A spin-1 Coulomb problem with Weyl spin–orbit coupling

In effective atomic units, H = ½p² + 0.6S·p − 1/r, with spin-1 matrices S. Enclose E, the lowest level with total angular momentum J = 3, in the 3D continuum.

Bounds are rounded outwards (lower ones down, upper ones up), and each ε up to which W ≥ 0 is proved is rounded down. Gaps and percentages come from the printed numbers.

Without the attraction, H₀ has the lowest band ½p² − √((0.6p_x)² + (0.6p_y)² + (0.6p_z)²). Its minimum is at |p| = 0.6, where the energy is E₀ = −0.6²/2 = −0.18.

Absorbing the coupling into a matrix gauge field costs at most (0.36 + 0.36)/2, so the diamagnetic inequality gives E ≥ −0.5 − 0.36 = −0.86. Giving 0.175p² to the attraction puts its lowest level in this sector, n = 3, at −(1/18)/0.35. Then the band of H₀ − 0.175p² starts at −0.6²/1.3 = −18/65. Together, E ≥ −0.4357. From above, the trial function r² e^(−λr) with nℓ = 3d has ⟨H⟩ = 0.5λ² − (1/3)λ, and λ = 0.33 gives E ≤ −0.0555.

To prove E ≥ ε, show that H − ε has no negative eigenvalue. For a share t of the kinetic energy, write H − ε = [t(p² + λ²)/2 − 1/r] + W. The bracket is diagonal in the Sturmians, which are Coulomb functions with the common exponent λ and ⟨1/r⟩ = 1, here times i^ℓ. Its entries are tλn − 1, with n = radial nodes + ℓ + 1, so only the first few are negative. If W ≥ 0, then W ≥ WP(PWP)⁻¹PW for any projector P (Aronszajn), and with P on a few Sturmians that leaves a finite matrix. For one function φ, with w = ⟨s, Wφ⟩ on each Sturmian s, the determinant changes sign, so that one negative eigenvalue is lifted, if ⟨φ, Wφ⟩ + Σw²/(tλn − 1) < 0. Sturmians left out of a table have w = 0.

Take t = 0.311, λ = 0.9 and ε = −0.388. Then the band of H₀ − 0.1555p² starts at −0.6²/1.378 = −180/689. That is at least ε + tλ²/2 = −0.262045, so W ≥ 0. For the single Sturmian φ with nℓ = 3d,
  Wφ = [1.8603/r − 0.017 + 0.6S·p]φ.
The table has each operator's element between s and φ at λ = 1. By scaling, w is their sum with the weights −0.017/0.9 ≈ −0.018889 and 0.6, plus 1.8603 for s = φ.
s (nℓ) | overlap | S·p | w | tλn − 1 | w²/(tλn − 1)
3d | 3 | 0 | 1.804 | −0.1603 | −20.30
4d | −√6/2 | 0 | 0.02313 | 0.1196 | 0.0045
4f | 0 | −√6 | −1.470 | 0.1196 | 18.07
The last column and ⟨φ, Wφ⟩ = 1.804 add up to −0.42 < 0. That lifts the bracket's only negative entry, so E ≥ −0.388.

Now P takes all Sturmians with n ≤ N. The upper bound is Rayleigh–Ritz's in the same shells, with its own λ, and both are checked in interval arithmetic.
N | functions | λ | t | lower | upper | gap/binding | seconds, given λ
3 | 1 | 0.9 | 0.311 | −0.388 | −0.05 | 1.9 | 0.008
4 | 3 | 0.85 | 0.305 | −0.370 | −0.257 | 0.64 | 0.009
5 | 6 | 0.85 | 0.29 | −0.3594 | −0.3487 | 0.061 | 0.007
7 | 12 | 0.85 | 0.286 | −0.35569 | −0.35495 | 0.0042 | 0.009
9 | 18 | 0.85 | 0.286 | −0.355436 | −0.355391 | 2.6e-4 | 0.01
12 | 27 | 0.85 | 0.285 | −0.35542061 | −0.35542000 | 3.5e-6 | 0.01
16 | 39 | 0.85 | 0.28 | −0.3554204023 | −0.3554204008 | 8.6e-9 | 0.01
The binding energy obeys 0.1754204008 ≤ E₀ − E ≤ 0.1754204023, and relative gaps use its lower end. The earlier lower bounds fall short of the best upper one by 288% (diamagnetic inequality), 46% (shared kinetic energy) and 19% (one-function projection).

Perturbation theory from −1/18 adds −0.72 (ℓ = 3) at second order. Its total, −0.776, is below the best lower bound by 240% of the binding energy.

At N = 9 and λ = 0.85, a small t leaves more Sturmians with tλn < 1, and a large t makes W ≥ 0 fail sooner:
t | 1/(tλ) | W ≥ 0 is proved up to ε = | lower
0.03 | 39.2 | −0.1965 | none found
0.07 | 16.8 | −0.2189 | none found
0.2 | 5.88 | −0.2973 | −0.35553
0.286 | 4.11 | −0.35542 | −0.355436
0.57 | 2.06 | −0.6246 | −0.625

The best Ritz function's moments (uncertified), with the first trial's in brackets, are ⟨1/r⟩ ≈ 0.222 (0.110), ⟨r⟩ ≈ 5.02 (10.6) and ⟨S·p⟩ ≈ −0.814 (0). The weights of ℓ = 2, 3 and 4 are 0.3455, 0.4846 and 0.1699.

Varying a factor on the coupling:
factor | E₀ | binding at least | at most
0.3 | −0.0162 | 0.08357 | 0.08358
0.7 | −0.0882 | 0.13639 | 0.13640
1 | −0.18 | 0.17542 | 0.17543
1.4 | −0.3528 | 0.22597 | 0.22599

The sector's lowest level of H + gS·p is concave in g, and its slope is the mean ⟨S·p⟩. So the chords between lower bounds at ±g and E ≤ −0.3554204008 enclose that mean.
g | lower at g | lower at −g | mean ≥ | ≤
0.2 | −0.5376695916 | −0.2120015174 | −0.92 | −0.71
0.02 | −0.3718983351 | −0.3393305443 | −0.824 | −0.804
0.002 | −0.3570507322 | −0.3537939531 | −0.8152 | −0.8132